The spin population of C7 in the naphthalene radical anion from energy bounds alone

The naphthalene radical anion, C₁₀H₈⁻, has the SMILES c1ccc2ccccc2c1 when neutral, whose order numbers its heavy atoms. It is held planar, with these (y, z) in Å and their images under y → −y and z → −z: C1 (−0.70, −2.47), C3 (1.40, −1.25), C4 (0.73, 0). Hydrogens lie on the outer bisectors, with C–H = 1.09 Å. Ĥ is the Coulomb Hamiltonian of 7 of its 11 valence π electrons (62 electrons in all are frozen) in 8 orbitals: π₃² π₄² π₅² π₆¹ of Hartree–Fock (ROHF) in 6-31G, and the 4 virtual π combinations closest to the STO-3G space. Its rounded integrals define a finite-basis problem, not the continuum one. Energies are in mEh, with totals counted from E(ROHF) = −383.147 Eh. The spin-averaged Fock levels are π₃ −201, π₄ −148 (18% each on C4 and C9), π₅ −101, π₆ 162, π₇ 397 (19% each on C4 and C9), π₈ 462, π₉ 539 and π₁₀ 679 (20% each on C4 and C9). Percentages are uncertified weights of orbitals on atoms and, below, of vectors in excitations i → a of the ROHF determinant (only the largest are listed).

ψ is the lowest of 582 ²B₂g states (in D₂h), and A is the spin population of C7, n↑ − n↓ on that atom for the largest S_z, averaged over its D₂h images. Operators are projected on these states. Atomic orbitals are the valence STO-3G functions, projected on all valence π orbitals, inactive ones included, and Löwdin-orthogonalized. Enclose ⟨A⟩ in ψ from the concavity of the lowest energy of Ĥ + λA, using a sharp floor under the second level and these trial states, found anew at each λ in fixed orbitals: configuration interaction truncated by excitation rank. Bounds are rounded outwards. Widths are taken from the printed bounds; other table entries, intermediate steps and diagnostics use unrounded values.

As exceptions, the worked example's bounds on ⟨A⟩, its δ, each λ* and ratios quoted in the text come from the printed numbers. The Ritz bound U is rounded up, and Temple's L down.

The ROHF value is 0.0672. A's spectrum lies between A₋ = −0.69 and A₊ = 0.75. With ψ as a trial state, the lowest ²B₂g level of Ĥ + λ(A − 0.07) obeys E₀(λ) ≤ E₀(0) + λ(⟨A⟩ − 0.07). So ⟨A⟩ is enclosed by a Ritz bound U ≥ E₀(0) and Temple's L = E − σ²/(β − E) ≤ E₀(±λ), where E and σ are a trial state's mean energy and spread. β is the second level (at λ = 0, 65% π₃ → π₇) rounded down, and is proved by an untimed Cholesky factorization after lifting the lowest state. λ is in mEh.

CISD (70 functions) has U = −50.9. At λ = 500, L = −64.10 − 74.589²/(237 + 64.10) ≈ −82.6, so ⟨A⟩ ≥ 0.07 + (−82.6 + 50.9)/500 ≈ 0.00. At λ = −500, L = −54.88 − 68.764²/(245 + 54.88) ≈ −70.7, so ⟨A⟩ ≤ 0.07 + (−50.9 + 70.7)/500 ≈ 0.11.
λ | E | σ | β | L | ⟨A⟩
−2000 | −202.6 | 160 | −9 | −335.3 | ≤ 0.22
−1000 | −80.3 | 90.4 | 168 | −113.3 | ≤ 0.14
−500 | −54.9 | 68.8 | 245 | −70.7 | ≤ 0.11
−200 | −50.2 | 64.5 | 286 | −62.7 | ≤ 0.13
−100 | −50.2 | 64.5 | 291 | −62.5 | ≤ 0.19
0 | −50.9 | 65.1 | 285 | −63.6 | –
100 | −52.3 | 66.2 | 277 | −65.7 | ≥ −0.08
200 | −54.4 | 67.8 | 268 | −68.7 | ≥ −0.02
500 | −64.1 | 74.6 | 237 | −82.6 | ≥ 0.00
1000 | −91.3 | 90.4 | 179 | −121.6 | ≥ −0.01
2000 | −180.3 | 133 | 46 | −258.9 | ≥ −0.04

Summed over excited states, the uncertified curvature −E₀″(0) is χ = 2×0.0312²/340 (65% π₃ → π₇) + 2×0.0678²/360 (26% π₃ → π₇) + 2×0.0571²/416 (48% π₅ → π₉) + 2×0.0495²/472 (32% π₄ → π₈) + … ≈ 7.45×10⁻⁵. If the uncertainty δ = U − L(0) = 12.7 and χ stayed constant, ±λ would give a width of 2δ/λ + χλ, which is least, 0.087, at λ* = √(25.4/(7.45×10⁻⁵)) ≈ 580. Of the actual 0.11, rounding aside, about 52% comes from the errors of L, 37% from curvature and the rest from the error of U. Upper bounds E cannot replace L: doing so at λ = ±10 would claim [0.05915, 0.05982], and miss the true 0.05871.

For each trial space, trying round λ in a range set by λ*, the excitation gap and A's spread, and with the width in units of 0.00848, the distance from ROHF's 0.06719 to the uncertified true 0.05871:
trial | dimension | ms each | δ | λ* | best λ tried | lower | upper | width
ROHF | 1 | <0.1 | 150 | 2000 | ±1000 | −0.30 | 0.40 | 83
CIS | 9 | 0.1 | 130 | 1900 | ±1000 | −0.16 | 0.31 | 55
CISD | 70 | 0.3 | 13 | 580 | ±500 | 0.00 | 0.11 | 13
CISDT | 245 | 2 | 4.5 | 350 | 500, −200 | 0.030 | 0.089 | 7.0
CISDTQ | 457 | 9 | 0.22 | 77 | ±100 | 0.052 | 0.065 | 1.5
CISDTQ5 | 562 | 12 | 0.024 | 25 | ±20 | 0.0567 | 0.0607 | 0.47

From CISD to CISDTQ5, δ shrinks 540-fold and the width 28-fold. The ROHF value, 0.06719, is first excluded by CISDTQ, and CISDTQ5 proves that correlation in this space lowers ⟨A⟩ by 0.0064 to 0.0105. ⟨A⟩ is positive, as CISDT is the first to prove. Of the uncertified shift, −0.00848, changes of spin occupation (chiefly π₄ +0.014, π₅ +0.009, π₆ −0.047, π₈ +0.014 and π₉ +0.006) supply 0.00095. The other −0.00943 is off-diagonal, A_pq times the spin density matrix, with its largest terms from π₅–π₉ (2×0.111×(−0.0639) ≈ −0.014), π₄–π₈ (2×0.0626×0.0605 ≈ 0.0076) and π₃–π₁₀ (2×0.0442×(−0.0484) ≈ −0.0043).